Three-photon Rabi model with a Kerr term: can a converged truncation be trusted?

A doublet (σz = ±1, σ₊ = σ₋† = |↑⟩⟨↓|) couples to an untruncated oscillator a. In units of a's quantum,
H = a†a + 2.5σz + 0.00375a†²a² + 0.05(a³ + a†³)(σ₊ + σ₋).
Among the states that H connects to |2,↓⟩ (two quanta), the lowest level seems to settle when a few are kept. Is that plateau the sector's ground energy?

Bounds are rounded outwards (lower ones down, upper ones up). Gaps and percentages come from the printed numbers, and the percentage for the plateau is rounded up.

a³σ₊ annihilates |2,↓⟩, and a†³σ₊ and a†³σ₋ alternately generate |2,↓⟩, |5,↑⟩, |8,↓⟩, |11,↑⟩, |14,↓⟩, …. In this chain d(n) = ⟨n|H|n⟩ and β(n) = ⟨n−1|H|n⟩², counting sites from 0.
|6j+2,↓⟩: d(2j) = (6j+2) − 2.5 + 0.00375(6j+2)(6j+1) = 0.135j² + 6.0675j − 0.4925, β(2j) = 0.0025(6j+2)(6j+1)(6j).
|6j+5,↑⟩: d(2j+1) = (6j+5) + 2.5 + 0.00375(6j+5)(6j+4) = 0.135j² + 6.2025j + 7.575, β(2j+1) = 0.0025(6j+5)(6j+4)(6j+3).
Thus d = −0.4925, 7.575, 5.71, 13.9125, 12.1825, 20.52, 18.925, 27.3975, … and β = 0, 0.15, 0.84, 2.475, 5.46, 10.2, 17.1, 26.565, ….

Cut after sites 1, 2, 3, 4, 6 and 8, the chain gives the upper bounds −0.51105046, −0.51136473, −0.51137379, −0.51137408, −0.51137409 and −0.51137409.

Further along, a flat wave of alternating sign has about this energy:
n | (d(n) + d(n+1))/2 | β(n+1) | β(n+2) | mean d minus both √β
2 | 9.81125 | 2.475 | 5.46 | 5.90
4 | 16.35125 | 10.2 | 17.1 | 9.02
10 | 37.59125 | 98.175 | 126.54 | 16.4
20 | 78.39125 | 655.2 | 751.74 | 25.4
40 | 180.24125 | 4766.25 | 5120.64 | 39.6
100 | 647.79125 | 70235.4 | 72335.34 | 114
200 | 1967.04125 | 550870.65 | 559119.84 | 477
400 | 6630.54125 | 4363341.15 | 4396038.84 | 2445

For any weight q > 0, a link can lower the energy by at most qψ(n)² + (β/q)ψ(n−1)², by a completed square. So H ≥ diag R, with R(n) = d(n) − q(n) − β(n+1)/q(n+1) and q(0) = 0. The weights q(2j) = 0.0025(6j+2)(6j+1) and q(2j+1) = 0.0025(6j+5)(6j+4) give, for n ≥ 1,
R(2j) = 0.135j² + 6.0675j − 0.4925 − 0.0025(6j+2)(6j+1) − (6j+3) = 0.045j² + 0.0225j − 3.4975,
R(2j+1) = 0.135j² + 6.2025j + 7.575 − 0.0025(6j+5)(6j+4) − (6j+6) = 0.045j² + 0.0675j + 1.525.
So the lowest energy is E ≥ R(0) = −3.4925.

Now keep up to 16 sites exact. Positive Schur pivots on those sites prove each lower bound. With S = d(0) − E ≈ 0.0189:
last site kept | lower (pivots) | upper (chain cut there) | gap/S | time
1 | −3.43 (tail) | −0.51 | 154 | 5 ms
3 | −3.28 (tail) | −0.51 | 147 | 5 ms
5 | −3.03 (tail) | −0.51 | 133 | 5 ms
8 | −2.43 | −0.51 | 102 | 4 ms
12 | −1.37 | −0.51 | 46 | 5 ms
15 | −0.5113740977 | −0.5113740976 | 5.3e-9 | 8 ms
(tail): set by the least R further out.

So the plateau is the lowest level, to within 0.00005% of S. The last trial state peaks on site 0, |2,↓⟩, with ⟨a†a⟩ ≈ 2.01 and ⟨σz⟩ ≈ −0.995 (uncertified). The first bound is short by 15773% of S.